Making a bootstrap see the offset charge of a loop of three Josephson junctions

Superconducting islands 1 and 2 and the ground, 0, are joined by the junctions 1–0, 1–2 and 2–0. A junction of the default area, 1, has capacitance C and Josephson energy 0.5, in units of e²/2C. A further capacitance 2C joins each of 1–0 and 2–0. H = 4(n − g)ᵀc⁻¹(n − g) + V, where c is the capacitance matrix in units of C, nⱼ = −i ∂/∂φⱼ counts Cooper pairs, with no cut-off, the offset charges are g = (0.5, 0.75), and
  V = −0.5 cos φ₁ − 0.5 cos φ₂ − 0.5 cos(φ₁ − φ₂).
Bound the ground energy E₀.

Bounds, including those on the charging energy, ε and the shift, are rounded outwards (lower ones down, upper ones up). Gaps and percentages come from the printed numbers.

Here c = [4, −1; −1, 4], so the charging energy at g = 0 is (16n₁² + 8n₁n₂ + 16n₂²)/15. With the offsets it is (16n₁² + 8n₁n₂ + 16n₂² − 22n₁ − 28n₂ + 16)/15. With uⱼ = exp(iφⱼ), n − g has the same commutators as n, so squares alone can't prove more than the ground energy at g = 0. But charges are integers, which makes each of these products P nonnegative:
  n₁(n₁ − 1), n₂(n₂ − 1), (n₁ + n₂ − 1)(n₁ + n₂ − 2), (n₁ − n₂)(n₁ − n₂ + 1)

Subtracting
  0.4n₁(n₁ − 1)
leaves the charging energy (10n₁² + 8n₁n₂ + 16n₂² − 16n₁ − 28n₂ + 16)/15, which is at least 0.1 for all real n. Its offset can only raise the energy, so E₀ ≥ 0.1 + min ε, where ε is the local energy of any exp F under (10n₁² + 8n₁n₂ + 16n₂²)/15 + V. Take
  F = 0.49 cos φ₁ + 0.32 cos φ₂ + 0.28 cos(φ₁ − φ₂)
  ∂₁F = −0.49 sin φ₁ − 0.28 sin(φ₁ − φ₂)
  ∂₂F = −0.32 sin φ₂ + 0.28 sin(φ₁ − φ₂)
  ε = (−27253 − 36752 cos φ₁ − 32032 cos φ₂ + 12005 cos 2φ₁ + 6272 cos(φ₁ + φ₂) − 30872 cos(φ₁ − φ₂) + 8192 cos 2φ₂ + 8232 cos(2φ₁ − φ₂) + 10752 cos(φ₁ − 2φ₂) + 7056 cos(2φ₁ − 2φ₂))/150000
A sum of squares proves ε ≥ −0.62, so E₀ ≥ −0.52. On the charge states (0, 0), (0, 1), (0, 2), (1, 0), (1, 1),
  H = [16/15, −0.25, 0, −0.25, 0; −0.25, 4/15, −0.25, −0.25, −0.25; 0, −0.25, 1.6, 0, −0.25; −0.25, −0.25, 0, 2/3, −0.25; 0, −0.25, −0.25, −0.25, 0.4],
and the vector (0.31, 1, 0.24, 0.59, 0.75) gives E₀ ≤ −0.207.

Level L imposes ⟨O†O⟩ ≥ 0 on products of up to L of V's exponentials, or up to L − 1 and one charge, and ⟨O†PO⟩ ≥ 0 on products of up to L − 1. The duals are checked exactly. The gap is the distance to the best upper bound, relative to the shift E₀(g) − E₀(0) ≈ 0.0696.

L | free moments | lower bound without P | with P | gap | seconds
1 | 20 | −0.535 | −0.511 | 3.0 | 0.04
2 | 98 | −0.38983 | −0.32147 | 0.24 | 0.4
3 | 248 | −0.3753 | −0.3062 | 0.020 | 9

A trial state with all |nⱼ| ≤ 15 gives E₀ ≤ −0.3048. At g = 0, the last bound without P and a similar trial state put E₀(0) in [−0.3753, −0.3744], so the shift lies in [0.0682, 0.0705]. At level 2 the heaviest term with P is about 0.58 O†PO, with P = n₁(n₁ − 1) and O ≈ 1 − 0.1u₁ − 0.1u₂ − 0.1u₁⁻¹ − 0.1u₁u₂⁻¹ − 0.1u₁⁻¹u₂, rounded to tenths and without any smaller terms.

kept at level 2 (selected cases) | lower bound | part of the full gain
no P | −0.38983 | 0%
only ⟨P⟩ ≥ 0 | −0.37970 | 14.8%
only single islands' P | −0.32287 | 98.0%
only P = n₁(n₁ − 1) | −0.33650 | 78.0%
only P = n₂(n₂ − 1) | −0.36894 | 30.6%
only P = (n₁ + n₂ − 1)(n₁ + n₂ − 2) | −0.38008 | 14.3%
everything | −0.32147 | 100%

The last optimum without P has ⟨n⟩ = g, and its least ⟨P⟩ is ⟨n₁(n₁ − 1)⟩ = −0.071, which no integer charge allows.

As the first offset varies, with the products P shifted to follow it:

g₁ | E₀, from level 2 and a trial state
0 | [−0.369, −0.349]
0.2 | [−0.363, −0.341]
0.4 | [−0.332, −0.313]
0.6 | [−0.322, −0.305]
0.8 | [−0.351, −0.329]